Energy bounds for the spin-3/2 Ising–XX chain with copper-mean bonds

An infinite chain has spins Sₙ of length 3/2 (ħ = 1). A bond of type A adds 0.5 SᶻₙSᶻₙ₊₁ to H, and one of type B adds SˣₙSˣₙ₊₁ + SʸₙSʸₙ₊₁. The letters are those of the infinite word that A → ABB, B → A generates. Bound the ground-state energy per site, e.

Bounds are rounded outwards (lower ones down, upper ones up). Gaps come from the printed bounds.

The word begins ABBAAABBABBABBAAABBAAABB. The letter counts transform by [[1, 1], [2, 0]], with leading eigenvalue 2, so A and B have frequencies 1/2 and 1/2. Counting longer words in the substituted ones gives theirs likewise. Share each term equally among the windows of three spins that hold it. H is the sum of the windows' operators, so e is at least the mean of their lowest levels.

bonds | frequency | operator | lowest level
AA | 1/4 | 0.25 Sᶻ₁Sᶻ₂ + 0.25 Sᶻ₂Sᶻ₃ | −1.125
AB | 1/4 | 0.25 Sᶻ₁Sᶻ₂ + 0.5 (Sˣ₂Sˣ₃ + Sʸ₂Sʸ₃) | −1.4974
BA | 1/4 | 0.5 (Sˣ₁Sˣ₂ + Sʸ₁Sʸ₂) + 0.25 Sᶻ₂Sᶻ₃ | −1.4974
BB | 1/4 | 0.5 (Sˣ₁Sˣ₂ + Sʸ₁Sʸ₂) + 0.5 (Sˣ₂Sˣ₃ + Sʸ₂Sʸ₃) | −2.5443

So e ≥ −1.6661.

On four spins equal shares give −1.6220. Shares may depend on the word, if they still add up along the chain. These optimized and rounded ones do better:

bonds | frequency | operator | lowest level
AAA | 1/8 | 0.5 Sᶻ₂Sᶻ₃ | −1.125
AAB | 1/8 | 0.4 Sᶻ₂Sᶻ₃ + 0.4 (Sˣ₃Sˣ₄ + Sʸ₃Sʸ₄) | −(3 + 2√33)/10 ≈ −1.4489
ABB | 1/4 | 0.1 Sᶻ₁Sᶻ₂ + 0.4 (Sˣ₂Sˣ₃ + Sʸ₂Sʸ₃) + 0.2 (Sˣ₃Sˣ₄ + Sʸ₃Sʸ₄) | −1.5746
BAA | 1/8 | 0.4 (Sˣ₁Sˣ₂ + Sʸ₁Sʸ₂) + 0.4 Sᶻ₂Sᶻ₃ | −(3 + 2√33)/10 ≈ −1.4489
BAB | 1/8 | 0.4 (Sˣ₁Sˣ₂ + Sʸ₁Sʸ₂) + 0.3 Sᶻ₂Sᶻ₃ + 0.4 (Sˣ₃Sˣ₄ + Sʸ₃Sʸ₄) | −2.2711
BBA | 1/4 | 0.2 (Sˣ₁Sˣ₂ + Sʸ₁Sʸ₂) + 0.4 (Sˣ₂Sˣ₃ + Sʸ₂Sʸ₃) + 0.1 Sᶻ₃Sᶻ₄ | −1.5746

So e ≥ −1.5741.

From above, cut the chain into blocks in symmetrized ground states, so that cut bonds average to zero. For example, open blocks have ground energies −1.125 for A, −2.803 for B, −3.375 for AAA, −4.120 for AAB, −5.419 for ABB and −5.636 for BAB. Optimized cuts give e ≤ −0.981 for blocks of up to 2 spins, −1.412 for 4, −1.457 for 6 and −1.476 for 8. With up to six, the main blocks are BBAA (41.6% of the spins), BBABB (37.5%) and AABB (20.8%), which as rounded add up to 99.9%. After 10 substitutions A and B become blocks of 1365 and 683 spins that tile the chain with the frequencies of A and B. On them, matrix-product states of bond dimension 16 have energies of at most −2043.01 and −1021.77, so the mean energy over the mean length gives e ≤ −1.4964.

In the optimized lower bounds below, each window may pass to the next any operator on their common spins, which can beat the shares printed above. A gap is the distance to −1.4964, as a fraction of |e| ≈ 1.4964.

spins | words | equal shares | gap | optimized | gap | time
3 | 4 | −1.6661 | 11% | −1.633 | 9.1% | 0.3 s
4 | 6 | −1.6220 | 8.4% | −1.5062 | 0.65% | 2 s

Hence −1.5062 ≤ e ≤ −1.4964. The lower bound comes from the optimized windows of four spins in this table, by a separate certificate that is not printed.